Stark shift of 3-methylisothiazole at 15 kV/cm

Treat 3-methylisothiazole (SMILES Cc1ccsn1) as a rigid rotor with principal axes a, b and c, ignoring nuclear spin. Its calculated dipole (B3LYP/def2-SVPD) is 0.42 D along the a axis and 2.32 D along the b axis. With no angular momentum about the field, a state is a function of the field's direction n = (x, y, z) in the frame (a, b, c). In GHz, with its rounded rotational constants, a coupling of 0.5034 per D·kV/cm and L = −i n×∇ on the unit sphere,

H = 6.98 L_x² + 2.61 L_y² + 1.92 L_z² − 3.2x − 17.5y.

Bound its lowest eigenvalue E, and how well 15 kV/cm orients the dipole. All claims are about this model, not about experiment.

Bounds, including derived ones and any figure marked "at least", are rounded outwards (lower ones down, upper ones up), and the field term's minimum is rounded down. Gaps and percentages come from the printed bounds.

The field term alone gives E ≥ −17.7902. To use the kinetic energy, take Barta's bound E ≥ min Hψ/ψ with ψ = exp(k·n). The linear part of this local energy is (4.53k_x − 3.2)x + (8.9k_y − 17.5)y, when k_z = 0, and the rest is −6.98(n×k)_x² − 2.61(n×k)_y² − 1.92(n×k)_z². Cancelling the linear part, with k ≈ (0.706, 1.97, 0), proves E ≥ −28.3, worse than before. The better choice k = (0.2, 0.95, 0) has

Hψ/ψ ≈ −2.294x − 9.045y − 1.733x² + 0.73xy − 0.077y² − 6.404z².

Add 6.41(x² + y² + z² − 1), which is zero, and complete the squares:

4.677(x + 0.078y − 0.2452)² + 6.305(y − 0.7031)² + 0.00615z² − 9.808.

Done in exact fractions, this gives E ≥ −9.81.

From above, k = (0.4, 1.3, 0) has |⟨n⟩| = coth 2|k| − 1/(2|k|) = 0.64110, with |k| = 1.3601, and energy (0.64110/1.3601)(2.265·0.4² + 4.45·1.3² − 3.2·0.4 − 17.5·1.3). Hence E ≤ −7.61.

For a convergent ladder, keep the spherical harmonics up to J, and within the rest replace the field term by its minimum, about −17.7902. That lowers H and leaves only shell J + 1 coupled; higher shells lie above 1.92(J + 2)(J + 3) − 17.7902. At J = 0 the coupled levels solve E = −3.2²/[3(−13.26 − E)] − 17.5²/[3(−8.89 − E)], the rest of shell 1 lies at −8.20, and the bound is the least of all these.

J | lower | Ritz (upper) | gap/|E| | time
0 | −16 | 0 | 206% | 7 ms
1 | −9.6 | −6.8 | 36% | 5 ms
2 | −7.82 | −7.70 | 1.5% | 6 ms
3 | −7.7660 | −7.7630 | 0.039% | 6 ms
4 | −7.765082 | −7.765040 | 0.00054% | 9 ms
5 | −7.7650728 | −7.7650724 | 5.2×10⁻⁶% | 8 ms

So the exponentials miss E by 26% from below and 2.0% from above, and the ladder passes them at J = 1 and J = 2. Second-order perturbation theory, −(3.2²/4.53 + 17.5²/8.9)/3 = −12.22, is too low by at least 4.4. Harmonic libration about the field, with quanta 8.265 and 15.60, gives half their sum less 17.7902, or −5.858, too high by at least 1.9. Taken alone, the dipole along a gives [−0.68034, −0.68033] and the dipole along b gives [−7.4950, −7.4949]; their sum is too low by at least 0.41.

E is concave in the field, and its slope against the relative field is −√(3.2² + 17.5²)⟨cos⟩, for the angle between dipole and field. At 14.85 and 15.15 kV/cm it is at least −7.64906 and −7.88144, against at most −7.76507 midway. So (−7.64906 + 7.76507)/0.01 ≤ √(3.2² + 17.5²)⟨cos⟩ ≤ (−7.76507 + 7.88144)/0.01, and for 3-methylisothiazole ⟨cos⟩ lies in [0.6521, 0.6542]. The last Ritz state has ⟨n⟩ = (0.167, 0.633, 0), uncertified, for a dipole along (0.18, 0.984, 0). The next eigenvalue of this H, 4.53 above E without a field, lies in [0.2742748, 0.2742822] by the last row's matrices, which is 8.03934 to 8.03936 above it.

Gaps and ratios use the printed bounds unless stated. Intermediate decimals and uncertified values are each rounded from full precision. The comparisons with E use the table's best bounds, which are tighter than the worked exponentials'.